Barta's bound for the Heisenberg model on a 14-site fragment of the body-centred cubic lattice

For 14 spins 1/2, H = Σ Sᵢ·Sⱼ over 24 bonds: 1–4, 1–5, 1–8, 1–9, 2–5, 2–6, 2–9, 2–10, 3–6, 3–7, 3–10, 3–11, 4–12, 5–12, 5–13, 6–13, 6–14, 7–14, 8–12, 9–12, 9–13, 10–13, 10–14, 11–14. Bound the lowest energy E with total Sᶻ = 1, and the step from E to the lowest energy with Sᶻ = 2.

Bounds are rounded outwards (lower ones down, upper ones up) unless marked “about”. Errors and the step's range come from the printed bounds.

Rotating the sublattice {1,2,3,12,13,14} by π about z (Marshall) makes every exchange element −1/2, so E ≥ min Hψ/ψ for any ψ > 0 on the 3003 configurations with 6 spins down. By Lieb–Mattis the ground state has spin (8 − 6)/2 = 1, so E is its energy. If a counts antiparallel bonds, ψ = 1 has Hψ/ψ = 6 − a. As a is at most 24 and averages 24×2×6×8/(14×13) = 1152/91, −18 ≤ E ≤ −6.659.

Take ψ = tᵃ with t = 1.25. Exchanging an antiparallel bond's spins adds −½t^(the change in a) to the diagonal energy. The worst configuration at each a:
a | configurations | down spins of the worst | Hψ/ψ
24 | 1 | {1,2,3,12,13,14} | −6 − ½(8t⁻⁴ + 16t⁻⁶) ≥ −9.736
20 | 18 | {1,2,7,11,12,13} | −4 − ½(4 + 4t⁻² + 4t⁻⁴ + 8t⁻⁶) ≥ −9.148
18 | 96 | {1,2,3,5,12,14} | −3 − ½(t⁶ + 9t⁻² + 8t⁻⁴) ≥ −9.426
16 | 221 | {1,3,5,6,12,14} | −2 − ½(4t² + 4 + 8t⁻²) ≥ −9.685
14 | 856 | {1,3,5,6,7,12} | −1 − ½(t⁴ + 4t² + 5 + 4t⁻²) ≥ −9.126
12 | 1256 | {2,3,4,6,8,10} | −½(2t⁴ + 6t² + 4) ≥ −9.129
10 | 464 | {1,3,4,6,7,8} | 1 − ½(3t⁴ + 6t² + 1) ≥ −7.850
8 | 65 | {1,2,5,6,9,13} | 2 − ½(6t⁴ + 2t²) ≥ −6.887
6 | 24 | {1,4,5,7,8,12} | 3 − ½(4t⁴ + 2t²) ≥ −3.446
4 | 2 | {1,4,5,8,9,12} | 4 − ½(4t²) ≥ 0.875
So E ≥ −9.736. Raising t worsens the row a = 16, and lowering it a = 24. Numerically, those values of a hold 15% and 22% of the true state's weight.

For comparison, H is the sum of the stars of 4 bonds around {1,2,3,12,13,14}, with the minima −(4 + 2)/4, so E ≥ −6×1.5 = −9.

The eigenvector certifies −8.63454 ≤ E ≤ −8.63453. Barta's and Rayleigh's bounds, each optimized, with parameters counted after symmetry and errors relative to that upper end:
  tᵃ (1 parameter): −9.688 (12%) and −8.149 (5.6%)
  a factor per bond and site (6 parameters): −9.078 (5.1%) and −8.355 (3.2%)
  + pairs at distance 2 (13 parameters, 0.1 s): −8.916 (3.3%) and −8.607 (0.32%)
  + all pairs (15 parameters): −8.868 (2.7%) and −8.607 (0.32%)
Rayleigh's best t is about 1.320, and at its unrounded value Barta's bound is about −10.3.

With 5 spins down, such functions give [−7.825, −7.504]. So by them alone the step lies between −7.825 + 8.607 = 0.782 and −7.504 + 8.868 = 1.364. That sector's eigenvector certifies [−7.52386, −7.52385], and the two eigenvectors narrow the difference to [1.11067, 1.11069].